Density-matrix bounds for HMgNH as N–Mg–H2 bends, (3e, 4o)

The model geometry is planar Cs, with these bond lengths in Å: Mg–N 1.89; N–H1 1.00; Mg–H2 1.69. Angles: N–Mg–H2 180°, H1–N–Mg 162°. From there the angle N–Mg–H2 is set to θ = 90°, 105°, 120°, 135°, 150°, 165° and 180°, the two arms turning rigidly in the molecular plane, so that the dihedral H1–N–Mg–H2 is 0°. At each point H is the Coulomb Hamiltonian of 3 electrons in the 4 natural orbitals of a ²A″ CASSCF/cc-pVDZ solution, with 9 inner orbitals (8 a′, 1 a″) kept full. This finite model is defined by its integrals in double precision, and its lower bounds say nothing about the continuum.

Orbitals at 165° (Cs labels; main atomic weights; outer means beyond the valence shells):
1 (a′): on N; N 2p 73%, N 2s 19%
2 (a″): N 2pπ
3 (a′): partly outer
4 (a″): outer N p

E(θ) is H's lowest doublet eigenvalue, in millihartree (mEh) from −255.160 hartree. The correlation energy will mean its depth below Φ, the high-spin determinant of these orbitals with most weight in that state. How do the lower bounds hold up along this path, and what do they prove about its shape?

Energy bounds are rounded outwards (lower ones down, upper ones up). The gaps and percentages that follow come from the printed numbers, and are rounded up where marked ≤.

⟨H⟩ is linear in the one- and two-electron density matrices (the moments), so its minimum under conditions that every state obeys is a lower bound, here certified in interval arithmetic. The minimizing moments are called the optimum. With annihilators a, occupations n = a†a and their total N, ⟨B†B⟩ ≥ 0 for any linear combination B of monomials aa (D), a†a† (Q) or a†a (G). For aaa (T1) or a†aa (T2), the three-electron terms cancel in ⟨B†B + BB†⟩ ≥ 0. With S_z = S = 1/2, the sum rules are ⟨X(N↑ − 2)⟩ = ⟨X(N↓ − 1)⟩ = ⟨XS₊⟩ = 0 for X = 1 or a†a.

Full CI gives the trial state Ψ (²A″), which is numerically exact, so the gaps below are the lower bounds' own slack.
θ | natural occupations | weight of Φ | correlation energy | E ≤
90° | 1.96 0.99 0.04 0.01 | 0.97 | 31.9 | 36.613
105° | 1.97 0.99 0.03 0.01 | 0.98 | 28.9 | 15.165
120° | 1.97 0.99 0.03 0.01 | 0.98 | 27.6 | −1.188
135° | 1.97 1.00 0.02 0.01 | 0.98 | 26.7 | −12.827
150° | 1.98 1.00 0.02 0.01 | 0.98 | 26.1 | −20.604
165° | 1.98 1.00 0.02 0.01 | 0.99 | 25.6 | −25.176
180° | 1.98 1.00 0.02 0.01 | 0.99 | 25.3 | −26.890

Lower bounds, with each gap as a share of the correlation energy:
θ | DQ | DQG | DQG+T1 | DQG+T1+T2
90° | 8.4 (88%) | 36.316 (0.93%) | 36.612 (≤ 0.0032%) | 36.612 (≤ 0.0032%)
105° | −11.2 (91%) | 14.926 (0.83%) | 15.164 (≤ 0.0035%) | 15.164 (≤ 0.0035%)
120° | −26.6 (92%) | −1.398 (0.76%) | −1.189 (≤ 0.0037%) | −1.189 (≤ 0.0037%)
135° | −37.5 (92%) | −13.020 (0.72%) | −12.828 (≤ 0.0038%) | −12.828 (≤ 0.0038%)
150° | −44.8 (93%) | −20.783 (0.69%) | −20.605 (≤ 0.0039%) | −20.605 (≤ 0.0039%)
165° | −49.1 (93%) | −25.346 (0.66%) | −25.177 (≤ 0.0040%) | −25.177 (≤ 0.0040%)
180° | −50.7 (94%) | −27.055 (0.65%) | −26.891 (≤ 0.0040%) | −26.891 (≤ 0.0040%)
mean seconds | 0.01 | 0.03 | 0.03 | 0.09

Next is the DQG optimum, uncertified. An eigenvalue is the least value of a condition's mean square over B with coefficients of norm 1 (– if above −10⁻⁵).
θ | DQG gap | largest difference from Ψ's occupations | T1 eigenvalue | T2 eigenvalue | gap closed by T1
90° | 0.297 | 0.0008 | −0.00047 | −0.00058 | 99.7%
105° | 0.239 | 0.0006 | −0.00031 | −0.00037 | 99.6%
120° | 0.210 | 0.0005 | −0.00025 | −0.00029 | 99.5%
135° | 0.193 | 0.0004 | −0.00022 | −0.00025 | 99.5%
150° | 0.179 | 0.0004 | −0.00019 | −0.00022 | 99.4%
165° | 0.170 | 0.0004 | −0.00018 | −0.00021 | 99.4%
180° | 0.165 | 0.0004 | −0.00017 | −0.00020 | 99.4%

At 90°, where the DQG gap is largest in mEh, Ψ has the leading weights |2100⟩ 0.973, |0120⟩ 0.016, |1011⟩ 0.0074 (digits are occupations of that point's natural orbitals, in order). The DQG optimum violates T1, for example on orbitals 1 [on N], 2 [N 2pπ], 3 [mixed] and 4 [partly outer N p]. Take B₁ = a₄↑a₃↓a₃↑, B₂ = a₃↑a₂↑a₁↓ and B₃ = a₃↓a₂↑a₁↑ (braces are anticommutators).
rounded mean of | Ψ | DQG
{B₁†, B₁} = n₃↑n₃↓n₄↑ + (1−n₃↑)(1−n₃↓)(1−n₄↑) = 1 − n₃↑ − n₃↓ − n₄↑ + n₃↑n₃↓ + n₃↑n₄↑ + n₃↓n₄↑ | 0.97314 | 0.97281
{B₂†, B₂} = n₁↓n₂↑n₃↑ + (1−n₁↓)(1−n₂↑)(1−n₃↑) | 0.00502 | 0.00516
{B₃†, B₃} = n₁↑n₂↑n₃↓ + (1−n₁↑)(1−n₂↑)(1−n₃↓) | 0.00295 | 0.00293
{B₁†, B₂} = [n₃↑ + (1−n₃↑)]a†₃↓a†₄↑a₂↑a₁↓ = a†₃↓a†₄↑a₂↑a₁↓ | −0.06718 | −0.06934
{B₁†, B₃} = −[n₃↓ + (1−n₃↓)]a†₃↑a†₄↑a₂↑a₁↑ = −a†₃↑a†₄↑a₂↑a₁↑ | 0.04857 | 0.05087
{B₂†, B₃} = [n₂↑ + (1−n₂↑)]a†₁↓a†₃↑a₃↓a₁↑ = a†₁↓a†₃↑a₃↓a₁↑ | −0.00291 | −0.00297
For B = B₁ + 8B₂ − 8B₃, the last column gives ⟨B†B + BB†⟩ = 0.97281 + 64×0.00516 + 64×0.00293 − 16×0.06934 − 16×0.05087 + 128×0.00297 = −0.05263, against 0.00370 in Ψ. Alone, this 3×3 block gives E ≥ 36.488, closing 58% of the gap.

At 165°, Ψ has the leading weights |2100⟩ 0.985, |0120⟩ 0.0078, |1011⟩ 0.0052. The DQG optimum violates T1, for example on orbitals 1 [on N], 2 [N 2pπ], 3 [partly outer] and 4 [outer N p]. Take B₁ = a₄↑a₃↓a₃↑, B₂ = a₃↑a₂↑a₁↓ and B₃ = a₃↓a₂↑a₁↑.
rounded mean of | Ψ | DQG
{B₁†, B₁} = n₃↑n₃↓n₄↑ + (1−n₃↑)(1−n₃↓)(1−n₄↑) = 1 − n₃↑ − n₃↓ − n₄↑ + n₃↑n₃↓ + n₃↑n₄↑ + n₃↓n₄↑ | 0.98527 | 0.98509
{B₂†, B₂} = n₁↓n₂↑n₃↑ + (1−n₁↓)(1−n₂↑)(1−n₃↑) | 0.00334 | 0.00344
{B₃†, B₃} = n₁↑n₂↑n₃↓ + (1−n₁↑)(1−n₂↑)(1−n₃↓) | 0.00184 | 0.00183
{B₁†, B₂} = [n₃↑ + (1−n₃↑)]a†₃↓a†₄↑a₂↑a₁↓ = a†₃↓a†₄↑a₂↑a₁↓ | −0.05650 | −0.05780
{B₁†, B₃} = −[n₃↓ + (1−n₃↓)]a†₃↑a†₄↑a₂↑a₁↑ = −a†₃↑a†₄↑a₂↑a₁↑ | 0.04118 | 0.04209
{B₂†, B₃} = [n₂↑ + (1−n₂↑)]a†₁↓a†₃↑a₃↓a₁↑ = a†₁↓a†₃↑a₃↓a₁↑ | −0.00225 | −0.00228
For B = B₁ + 9B₂ − 9B₃, the last column gives ⟨B†B + BB†⟩ = 0.98509 + 81×0.00344 + 81×0.00183 − 18×0.05780 − 18×0.04209 + 162×0.00228 = −0.01670, against 0.01111 in Ψ. Alone, this 3×3 block gives E ≥ −25.256, closing 53% of the gap.

At 180°, Ψ has the leading weights |2100⟩ 0.986, |0120⟩ 0.0075, |1011⟩ 0.0051. The DQG optimum violates T1, for example on orbitals 1 [on N], 2 [N 2pπ], 3 [partly outer] and 4 [outer N p]. Take B₁ = a₄↑a₃↓a₃↑, B₂ = a₃↑a₂↑a₁↓ and B₃ = a₃↓a₂↑a₁↑.
rounded mean of | Ψ | DQG
{B₁†, B₁} = n₃↑n₃↓n₄↑ + (1−n₃↑)(1−n₃↓)(1−n₄↑) = 1 − n₃↑ − n₃↓ − n₄↑ + n₃↑n₃↓ + n₃↑n₄↑ + n₃↓n₄↑ | 0.98571 | 0.98554
{B₂†, B₂} = n₁↓n₂↑n₃↑ + (1−n₁↓)(1−n₂↑)(1−n₃↑) | 0.00326 | 0.00335
{B₃†, B₃} = n₁↑n₂↑n₃↓ + (1−n₁↑)(1−n₂↑)(1−n₃↓) | 0.00182 | 0.00181
{B₁†, B₂} = [n₃↑ + (1−n₃↑)]a†₃↓a†₄↑a₂↑a₁↓ = a†₃↓a†₄↑a₂↑a₁↓ | 0.05585 | 0.05713
{B₁†, B₃} = −[n₃↓ + (1−n₃↓)]a†₃↑a†₄↑a₂↑a₁↑ = −a†₃↑a†₄↑a₂↑a₁↑ | −0.04110 | −0.04196
{B₂†, B₃} = [n₂↑ + (1−n₂↑)]a†₁↓a†₃↑a₃↓a₁↑ = a†₁↓a†₃↑a₃↓a₁↑ | −0.00223 | −0.00226
For B = B₁ − 9B₂ + 9B₃, the last column gives ⟨B†B + BB†⟩ = 0.98554 + 81×0.00335 + 81×0.00181 − 18×0.05713 − 18×0.04196 + 162×0.00226 = −0.01400, against 0.01335 in Ψ. Alone, this 3×3 block gives E ≥ −26.967, closing 53% of the gap.

One point's lower bound and another's upper bound enclose E(90°) − E(180°), which the trial energies put at 63.503.
conditions | at least | at most | width over that
DQG | 36.316 − (−26.890) = 63.206 | 36.613 − (−27.055) = 63.668 | 0.73%
DQG+T1 | 36.612 − (−26.890) = 63.502 | 36.613 − (−26.891) = 63.504 | 0.0031%
DQG+T1+T2 | 36.612 − (−26.890) = 63.502 | 36.613 − (−26.891) = 63.504 | 0.0031%
DQG proves that 180° is the lowest of these points in this orbital space, whereas DQ cannot rule out 135°, 150° or 165°.